A lower bound from overlapping impurity models for a C₁₂H₁₂ cation with one square in the Hubbard model

The neutral parent is C₁₂H₁₂, with the SMILES [CH2]C(=C)C(=C)C(=C)C1=CC([CH2])=C1. Its 12 carbons, numbered in that order, have one π orbital each, and the 12 bonds are 1–2–3, 4–5, 6–7, 8–9–10–11, 2–4, 4–6, 6–8, 8–12 and 10–12. The Hamiltonian is H = −t Σ hᵢⱼ + U Σ nᵢ↑nᵢ↓, where hᵢⱼ = Σσ (c†ᵢσ cⱼσ + h.c.) hops along a bond. Here t = 1 and U = 4, so energies are in units of t.

We bound E₀, the lowest energy of this finite lattice model with 11 π electrons, by writing H as small impurity models plus free electrons.

Bounds are rounded outwards (lower ones down, upper ones up). Gaps and their percentages come from the printed numbers.

The Hückel levels are ±2.363, ±1.978, ±1.335, ±0.723, ±0.443 and 0 (twice), so 11 free electrons leave an open shell, with one in the two orbitals at 0. The best determinant found, with Sᶻ = 3/2, gives −6.243 and a Lanczos vector of spin 3/2 over 731,808 determinants gives E₀ ≤ −7.394. The difference, 1.151, serves as the correlation energy.

Let P be the spin-summed density matrix of free electrons at a temperature τ. For τ = 0.7, the best of seven tried for single atoms, the chemical potential is −0.20 and the occupations, each rounded from its full value, are 1.91, 1.85, 1.67, 1.36, 1.17, 0.86 (×2), 0.57, 0.42, 0.20, 0.08 and 0.05. In P, atom i is tied to just one other orbital, its bath fᵢ ∝ Σ Pᵢⱼcⱼ over j ≠ i. Since 4n↑n↓ = 2(n − 1)² + 2(n − 1), we take from H, for each atom, the two-orbital piece 2(nᵢ − 1)² − vΣσ(c†ᵢσfᵢσ + h.c.) + a(nᵢ − 1) + b(Σσ f†ᵢσfᵢσ − 1), with fᵢ normalized. What remains has no interaction, and the lowest energies of all the parts add up to a lower bound, although the fᵢ overlap. A piece's lowest energy is taken over all electron numbers. Below, fᵢ is row i of 100P, rounded and without its smallest entries, for the first of the equivalent atoms; v, a and b are tuned; and the slack is the piece's mean in the symmetry-averaged trial state less its bound.

atoms | fᵢ ∝ | v | a | b | energy ≥ | slack
1, 3 | 50c₂ − 6c₅ + 4c₃ − 4c₆ | 0.35 | 0.89 | 0.16 | −0.2501 | 0.134
2 | 50c₁ + 50c₃ + 40c₄ − 4c₇ − 3c₈ | 0.9 | 0.61 | 0.19 | −1.0741 | 0.169
4 | 51c₅ + 41c₆ + 40c₂ − 3c₉ − 3c₁₂ | 0.68 | 0.84 | 0.31 | −0.7098 | 0.158
5 | 51c₄ − 6c₁ − 6c₃ − 6c₇ − 4c₈ | 0.36 | 0.9 | 0.16 | −0.2574 | 0.084
6 | 51c₇ + 42c₈ + 41c₄ − 8c₁₀ − 4c₁ − 4c₃ | 0.75 | 0.82 | 0.24 | −0.8300 | 0.185
7 | 51c₆ − 6c₅ − 4c₂ − 4c₉ − 4c₁₂ + 3c₈ | 0.37 | 0.89 | 0.17 | −0.2693 | 0.118
8 | 42c₆ + 42c₉ + 42c₁₂ − 10c₁₁ − 4c₅ + 4c₁₀ − 3c₂ + 3c₇ | 0.61 | 0.81 | 0.09 | −0.6157 | 0.211
9, 12 | 42c₈ + 41c₁₀ + 5c₁₂ − 4c₇ − 3c₄ | 0.38 | 0.88 | 0.07 | −0.2886 | 0.206
10 | 51c₁₁ + 41c₉ + 41c₁₂ − 8c₆ + 4c₈ | 0.69 | 0.66 | 0.03 | −0.7353 | 0.171
11 | 51c₁₀ − 10c₈ | 0.38 | 0.95 | 0.18 | −0.2880 | 0.086

The 12 pieces add up to at least −5.857. H's one-body matrix less theirs has eigenvalues e = −1.862, −1.523, −1.081, −0.964, −0.954, −0.951, −0.946, −0.945 (twice), −0.937, −0.706 and −0.037, and the remainder is Σ e(n − 1) over those orbitals, plus (U/2)(11 − 12) = −2. With 11 electrons Σ e(n − 1) is at least −1.868, so E₀ ≥ −2 − 1.868 − 5.857 = −9.725. The 12 pieces' slacks add up to 1.862, which is 80% of the 2.331 between this and the upper bound.

With P unrounded, τ sets how far the baths reach. A piece can also be a bond with its baths (orthogonalized to it and each other), any one-body terms and tuned shares of U. Each bound is found and verified in about 0.3 s for atoms and 2.2 s for bonds, and gaps are shares of the correlation energy.

τ | neighbours' share of Σ Pᵢⱼ², i ≠ j | E₀ ≥ from 12 atoms | gap | E₀ ≥ from 12 bonds | gap
0.1 | 85% | −10.256 | 249% | −8.638 | 108%
0.2 | 89% | −10.079 | 233% | −8.626 | 107%
0.3 | 92% | −9.944 | 222% | −8.577 | 103%
0.5 | 96% | −9.778 | 207% | −8.464 | 93%
0.7 | 98% | −9.723 | 202% | −8.387 | 86%
1 | 99% | −9.724 | 202% | −8.340 | 82%
2 | 99.9% | −9.805 | 209% | −8.390 | 87%

At τ = 1, the 17 connected triples with their baths (up to six orbitals, 60 s) give E₀ ≥ −7.905, a gap of 44%. Without baths, the bounds and gaps are −13.686 (547%) for atoms, −11.269 (337%) for bonds, −9.799 (209%) for triples and −8.315 (80%) for connected sets of four. At best, −7.905 ≤ E₀ ≤ −7.394. At other U, the best of those temperatures give:

U | best determinant | E₀ ≤ | τ | E₀ ≥ from atoms | gap | τ | E₀ ≥ from bonds | gap
0.5 | −12.441 | −12.497 | 0.1 | −12.747 | 446% | 0.1 | −12.579 | 146%
1 | −11.210 | −11.434 | 0.1 | −12.041 | 271% | 0.1 | −11.650 | 96%
2 | −9.012 | −9.659 | 0.3 | −11.073 | 219% | 0.1 | −10.238 | 89%
8 | −3.994 | −5.265 | 2 | −8.215 | 232% | 2 | −6.608 | 106%